Two strictly correlated electrons in a dot of 13 squares

In the continuous plane, the density ρ is constant on unit squares, listed with their lowest corners: A (0,0) 0.05, B (0,1) 0.1, C (1,1) 0.2, D (2,1) 0.15, E (0,2) 0.15, F (1,2) 0.25, G (2,2) 0.25, H (3,2) 0.15, J (1,3) 0.2, K (2,3) 0.2, L (3,3) 0.1, M (1,4) 0.1, P (2,4) 0.1. Pairs at distance d repel with w = 1/d. V is the least mean repulsion of any plan, a joint distribution of the 2 positions with density ρ.

Bounds on V are rounded outwards (lower ones down, upper ones up). Gaps come from the printed numbers.

With ∫rρ = (3.9, 5.35) and ∫r²ρ ≈ 25.733, the mean d² of a pair is at most about 2(25.733 − 43.833/2) = 7.633, which would need a fixed centre of mass. As w is falling and convex in d², V ≥ 0.361.

A plan on cell centres becomes a continuous one, with the same distances, when all particles slide together across their cells. This one gives V ≤ 0.435:
probability | cells | d² | repulsion, rounded
0.05 | AJ | 10 | 0.3162
0.1 | BK | 8 | 0.3536
0.1 | CK | 5 | 0.4472
0.1 | CP | 10 | 0.3162
0.15 | DJ | 5 | 0.4472
0.15 | EG | 4 | 0.5000
0.15 | FH | 4 | 0.5000
0.1 | FL | 5 | 0.4472
0.1 | GM | 5 | 0.4472

For a lower bound, take any plan and round each coordinate up or down at random, independently and without bias, to a mesh of spacing h. That adds a variance of h²/6 on average, so if w″ ≤ κ the repulsion rises by at most κh²/6 for each pair and axis, or κh²/3 in all. Lowering 1/d to (3c² − d²)/(2c³) for d < c makes κ = 2/c³. Whatever the plan, each cell's weight goes equally to its corners, giving node occupations m. So for any potential u on the nodes, the rounded plan costs at least the mesh bound, Σmu + min(repulsion − Σu), minimized over all their configurations. For h = 1 and c = 2.5, with an optimal u rounded:
y = 0, x = 0, 1: m = 0.0125, 0.0125; u = 0, 0.039
y = 1, x = 0, 1, 2, 3: m = 0.0375, 0.0875, 0.0875, 0.0375; u = 0.071, 0.148, 0.165, 0.148
y = 2, x = 0, 1, 2, 3, 4: m = 0.0625, 0.175, 0.2125, 0.1375, 0.0375; u = 0.11, 0.234, 0.291, 0.234, 0.11
y = 3, x = 0, 1, 2, 3, 4: m = 0.0375, 0.15, 0.225, 0.175, 0.0625; u = 0.127, 0.251, 0.323, 0.251, 0.127
y = 4, x = 1, 2, 3, 4: m = 0.075, 0.15, 0.1, 0.025; u = 0.165, 0.214, 0.165, 0.089
y = 5, x = 1, 2, 3: m = 0.025, 0.05, 0.025; u = 0.071, 0.088, 0.071
Rounded down, Σmu is 0.4201 and the minimum is −0.046, with particles at (2, 2) and (2, 3).

Finer meshes, with upper bounds from sliding plans across cells of side h (the best of which stands for V in gap/V), give
h | nodes | c | mesh bound | κh²/3, rounded up | V ≥ | V ≤ | gap/V | time
1 | 23 | 2.5 | 0.374 | 0.043 | 0.331 | 0.435 | 26% | 0.01 s
1/2 | 71 | 2.4 | 0.389 | 0.013 | 0.376 | 0.409 | 8.2% | 0.02 s
1/3 | 145 | 2.4 | 0.3920 | 0.0054 | 0.3866 | 0.4037 | 4.3% | 0.05 s
1/4 | 245 | 2.4 | 0.3929 | 0.0031 | 0.3898 | 0.4021 | 3.1% | 0.1 s
1/6 | 523 | 2.4 | 0.3934 | 0.0014 | 0.3920 | 0.4011 | 2.3% | 0.5 s
1/8 | 905 | 2.4 | 0.3936 | 0.0008 | 0.3928 | 0.4007 | 2.0% | 2 s

Averages over the finest plan (uncertified):
one electron in | its partner's position | distance
A, around (0.5, 0.5) | (2.0, 2.9) | 2.9
B, around (0.5, 1.5) | (2.5, 3.0) | 2.6
C, around (1.5, 1.5) | (2.4, 3.8) | 2.5
D, around (2.5, 1.5) | (1.6, 3.7) | 2.4
E, around (0.5, 2.5) | (2.9, 2.6) | 2.5
F, around (1.5, 2.5) | (3.1, 3.2) | 2.5
G, around (2.5, 2.5) | (0.7, 2.9) | 2.5
H, around (3.5, 2.5) | (1.1, 2.8) | 2.4
J, around (1.5, 3.5) | (2.5, 1.5) | 2.4
K, around (2.5, 3.5) | (1.2, 1.5) | 2.5
L, around (3.5, 3.5) | (1.3, 2.3) | 2.5
M, around (1.5, 4.5) | (2.2, 2.1) | 2.5
P, around (2.5, 4.5) | (1.8, 2.1) | 2.6